Kr⁵⁺ with a weaker or stronger exclusion principle

Kr⁵⁺ (gallium-like krypton) has 31 electrons and a fixed nucleus, with H = Σᵢ(−½∇ᵢ² − 36/rᵢ) + W (continuum, nonrelativistic, atomic units), where W sums 1/rᵢⱼ over 465 pairs. Suppose that the electrons were fermions with g spin states: g = 2 is the real case, and g = 31 has the same lowest energy as bosons. Bound the lowest energy E(g) for g = 1, 2, 4, 5, 6 and 31.

Bounds on energies and on their ratios are rounded outwards (lower ones down, upper ones up). Gaps and percentages come from the printed numbers.

Without W, shell n holds gn² particles at −648/n²:

g | shell populations | Σ 1/(2n²) | E(g) ≥
1 | 1, 4, 9, 16, 1 | 101/50 | −2618.0
2 | 2, 8, 18, 3 | 99/32 | −4009.5
4 | 4, 16, 11 | 83/18 | −5976.0
5 | 5, 20, 6 | 16/3 | −6912.0
6 | 6, 24, 1 | 109/18 | −7848.0
31 | 31 | 31/2 | −20088.0

Smearing the 31 electrons to Gaussians of width s lowers their repulsion, and their difference from a screening charge (charges q shaped like exp(−r²/a²)) has a positive Coulomb energy. Dropping that square gives Onsager's inequality W ≥ Σᵢu(rᵢ) − D, with u(r) = maxₛ[Σq erf(r/√(a² + s²))/r − 1/(√(2π)s)] and D = ΣΣqq′/√(π(a² + a′²)). That leaves independent electrons, whose lowest levels we add up. This holds for every g, with g(2l + 1) places in each level of −½∇² − 36/r + u.

For g = 1, (q, a) = (2.2, 0.074), (6.8, 0.23), (11.3, 0.6), (10.7, 1.2) gives D ≤ 671.45 and, per electron, the lower bounds 1s −567.01, 2s −96.19, 2p³ −93.04, 3s −23.68, 3p³ −22.05, 3d⁵ −18.79, 4s −6.41, 4p³ −5.69, 4d⁵ −4.32, 4f⁷ −2.46, 5s −2.32, so E(1) ≥ −1190.72 − 671.45 ≥ −1862.2. Hartree–Fock for 1s 2s 2p³ 3s 3p³ 3d⁵ 4s 4p³ 4d⁵ 4f⁷ 5s gives E(1) ≤ −1822.4.

For g = 2, (q, a) = (1.8, 0.043), (6.3, 0.13), (16.1, 0.4), (6.7, 0.96) gives D ≤ 1056.26 (the unrounded sum of self-energies near 30.1, 122, 259, 18.7 and cross terms near 93.4, 81.3, 14.2, 272, 49.2, 117) and, per electron, the lower bounds 1s² −525.02, 2s² −72.70, 2p⁶ −66.91, 3s² −13.52, 3p⁶ −11.31, 3d¹⁰ −7.18, 4s² −3.72, 4p −3.10, so E(2) ≥ −1774.14 − 1056.26 ≥ −2830.4. Hartree–Fock for [Ar] 3d¹⁰ 4s² 4p gives E(2) ≤ −2745.2.

For g = 4, (q, a) = (2.6, 0.032), (4.3, 0.092), (12, 0.18), (12, 0.61) gives D ≤ 1595.39 and, per electron, the lower bounds 1s⁴ −467.20, 2s⁴ −50.29, 2p¹² −41.05, 3s⁴ −8.76, 3p⁷ −6.55, so E(4) ≥ −2643.45 − 1595.39 ≥ −4238.9. Hartree–Fock for 1s⁴ 2s⁴ 2p¹² 3s⁴ 3p⁷ gives E(4) ≤ −4081.4.

For g = 5, (q, a) = (3.2, 0.031), (5.5, 0.095), (15, 0.2), (7.1, 0.64) gives D ≤ 1913.17 and, per electron, the lower bounds 1s⁵ −442.19, 2s⁵ −40.28, 2p¹⁵ −30.13, 3s⁵ −7.05, 3p −5.09, so E(5) ≥ −2904.64 − 1913.17 ≥ −4817.9. Hartree–Fock for 1s⁵ 2s⁵ 2p¹⁵ 3s⁵ 3p gives E(5) ≤ −4622.8.

For g = 6, (q, a) = (2.5, 0.026), (3.6, 0.056), (17, 0.17), (7.7, 0.37) gives D ≤ 2264.41 and, per electron, the lower bounds 1s⁶ −418.44, 2s⁶ −30.80, 2p¹⁸ −20.20, 3s −5.39, so E(6) ≥ −3064.43 − 2264.41 ≥ −5328.9. Hartree–Fock for 1s⁶ 2s⁶ 2p¹⁸ 3s gives E(6) ≤ −5097.0.

For g = 31, (q, a) = (4, 0.019), (16.4, 0.042), (10.5, 0.088) gives D ≤ 7515.40 (the unrounded sum of self-energies near 336, 2555, 500 and cross terms near 1606, 526, 1993) and, per electron, the lower bounds 1s³¹ −146.00, so E(31) ≥ −4526.00 − 7515.40 ≥ −12041.4. Hartree–Fock for 1s³¹ gives E(31) ≤ −11193.5. By hand, 31 copies of exp(−ζr) with ζ = 36 − 5 × 30/16 = 26.625 give −31ζ²/2 ≤ −10987.8.

Each gap, split by evaluating the steps in the determinant, against its exchange and self-interaction energy X (uncertified):

g | gap | gap/upper bound's size | smearing loss | dropped square | the rest | X | gap/X
1 | 39.8 | 2.2% | 14.5 | 24.8 | 0.5 | 72.7 | 0.55
2 | 85.2 | 3.1% | 37.4 | 46.7 | 1.1 | 91.8 | 0.93
4 | 157.5 | 3.9% | 70.8 | 84.6 | 2.1 | 114 | 1.4
5 | 195.1 | 4.2% | 87.4 | 105.2 | 2.5 | 125 | 1.6
6 | 231.9 | 4.5% | 102.8 | 126.4 | 2.7 | 136 | 1.7
31 | 847.9 | 7.6% | 337.5 | 498.3 | 12.1 | 243 | 3.5

Thomas–Fermi theory would make E proportional to g^(2/3), which ratios of the bounds can test.

g | (g/2)^(2/3) | E(g)/E(2), certified | that scaling is
1 | 0.630 | 0.643 to 0.679 | too small
4 | 1.587 | 1.441 to 1.545 | too large
5 | 1.842 | 1.633 to 1.756 | too large
6 | 2.080 | 1.800 to 1.942 | too large
31 | 6.217 | 3.954 to 4.387 | too large

So the exclusion principle costs Kr⁵⁺ between 8363.1 and 9296.2 hartree.